Stability against breakup of an exciton on a neutral double donor with hole mass 1 and electron mass 1.25 in a plane

Five point charges move in a continuous plane, with H = Σ pᵢ²/2mᵢ + Σᵢ<ⱼ qᵢqⱼ/rᵢⱼ and ħ = 1. Particles 1 to 5 have charges +2, −1, −1, −1, +1 and masses ∞, 1.25, 1.25, 1.25, 1. E is the bottom of the spectrum. No exclusion principle is imposed, as if identical particles were bosons or all had different internal states. Labels such as 12 name groups of particles. Is there a bound state, and by how much?

All bounds are rounded outwards (lower ones down, upper ones up), with T and the required −V rounded up. Percentages come from the printed numbers and, except the first trial function's, are rounded down.

By the HVZ theorem the continuum starts at the lowest breakup into two fragments. A trial energy proves binding only against lower bounds on those. A fragment with no attraction counts as 0, and a pair with attraction −g/r and ν = 1/mᵢ + 1/mⱼ has −2g²/ν. Triples are bounded below by a verified local energy (Barta) or by their pairs, and quadruples by a splitting into triples. Upper bounds come from Gaussians or from their own breakups. Rounded outwards:
12, 13, 14: g = 2, ν = 0.8, energy −10
25, 35, 45: g = 1, ν = 1.8, energy [−1.1112, −1.1111]
123, 124, 134: [−14.9258, −14.8747], at least 48% below its pair 12
125, 135, 145: [−10.0150, −10.0000], not shown to be below its pair 12
235, 245, 345: [−1.2612, −1.2509], at least 12% below its pair 25
1234: [−16.8913, −16.1700]
1235, 1245, 1345: [−15.1239, −14.8748]
2345: [−1.6728, −1.2509]

The breakups, up to symmetry, are:
fragments | their charges | energy
1234 + 5 | −1, +1 | [−16.8913, −16.1700]
123 + 45 | 0, 0 | [−16.0370, −15.9858]
1235 + 4 | +1, −1 | [−15.1239, −14.8748]
235 + 14 | −1, +1 | [−11.2612, −11.2509]
125 + 34 | +2, −2 | [−10.0150, −10.0000]
2345 + 1 | −2, +2 | [−1.6728, −1.2509]
234 + 15 | −3, +3 | 0
The lowest is 1234 + 5. If the lowest breakup has oppositely charged fragments, their 1/r tail binds them. So it's enough to get below the breakups whose fragments aren't oppositely charged, which lie at or above −16.0370 (123 + 45). The fragments 1234 + 5 already do, so the system is bound whatever a trial function gives.

A first trial function is exp(−Σ aᵢⱼrᵢⱼ²), with a₁₂ = a₁₃ = a₁₄ = 4.1, a₂₅ = a₃₅ = a₄₅ = 0.16 and the rest zero. Its kinetic energy is Σaν ≈ (3 × 4.1 × 0.8 + 3 × 0.16 × 1.8) ≈ 10.70. Each ⟨1/r⟩ is √(2π/Ω), where Ω is the pair's resistance in a network of conductances aᵢⱼ: Ω₁₂ = Ω₁₃ = Ω₁₄ = 0.2378, Ω₁₅ = 2.165, Ω₂₃ = Ω₂₄ = Ω₃₄ = 0.4695, Ω₂₅ = Ω₃₅ = Ω₄₅ = 2.240. The potential energy is −6 × 5.140 + 2 × 1.704 + 3 × 3.658 − 3 × 1.675 ≈ −21.48. The total, about −10.78, is 36% short of −16.8913.

Sums of such Gaussians, symmetrized and with every aᵢⱼ locally optimized as a random search adds terms, under a growing cap on their widths, give in ball arithmetic the upper bounds U. Margins are relative, and rounded down.
Gaussians | U | margin below −16.8913 | below −16.1700 (no proof) | seconds
1 | −14.41 | −14.7% | −10.9% | 0.03
4 | −16.87 | −0.127% | 4.32% | 0.1
12 | −17.35 | 2.71% | 7.29% | 0.8
35 | −17.5007 | 3.60% | 8.22% | 2.7
100 | −17.5239 | 3.74% | 8.37% | 9.9
300 | −17.5269 | 3.76% | 8.39% | 48

U first passes −16.8913 with 12 Gaussians. The system is bound, by at least 0.635. A separate splitting of H into triples gives E ≥ −20.059, so the binding energy is at most 3.89.

In the last trial state (⟨1/r⟩ is rounded so as to raise the energy, and ⟨r⟩ is uncertified):
pairs | qᵢqⱼ | ⟨1/r⟩ | ⟨r⟩ | ⟨r⟩ of the pair alone
12, 13, 14 | −2 | 7.1394 | 0.324 | 0.200
15 | +2 | 1.8961 | 0.808 | –
23, 24, 34 | +1 | 3.4401 | 0.505 | –
25, 35, 45 | −1 | 2.1098 | 0.832 | 0.900
Its potential energy is thus V ≤ −35.053, and its kinetic energy is found to be T ≤ 6.9333/m₂ + 6.9333/m₃ + 6.9333/m₄ + 0.88711/m₅. For other masses the same state, best dilated, gives E ≤ −V²/(4T). That proves binding if it's below each breakup whose fragments don't have opposite charges, since a 1/r tail binds any that do. For a fragment of three or more, lighter particles keep the lower bound, and ones f times as heavy at worst multiply it by f. For example:
change | T | E ≤ | those breakups ≥ | verdict
m₂ × 0.5 | 23.074 | −13.312 | −16.037 (123 + 45) | undecided
m₂ × 0.9 | 18.144 | −16.930 | −16.037 (123 + 45) | bound
m₂ × 1.1 | 17.023 | −18.044 | −17.530 (123 + 45) | bound
m₂ × 2 | 14.754 | −20.819 | −30.963 (123 + 45) | undecided
m₅ × 0.5 | 18.415 | −16.680 | −15.641 (123 + 45) | bound
m₅ × 0.9 | 17.626 | −17.427 | −15.973 (123 + 45) | bound
m₅ × 1.1 | 17.447 | −17.606 | −16.097 (123 + 45) | bound
m₅ × 2 | 17.084 | −17.980 | −16.465 (123 + 45) | bound
m₂, m₃ and m₄ × 0.5 | 34.167 | −8.990 | −15.696 (123 + 45) | undecided
m₂, m₃ and m₄ × 0.9 | 19.376 | −15.853 | −15.985 (123 + 45) | undecided
m₂, m₃ and m₄ × 1.1 | 16.015 | −19.180 | −17.577 (123 + 45) | bound
m₂, m₃ and m₄ × 2 | 9.2071 | −33.363 | −31.281 (123 + 45) | bound
At the original masses it's enough that −V ≥ 34.414 > √(4 × 17.528 × 16.8913). The repulsions add up to at most 14.12 and can only raise thresholds, so they could all be 4.5% stronger.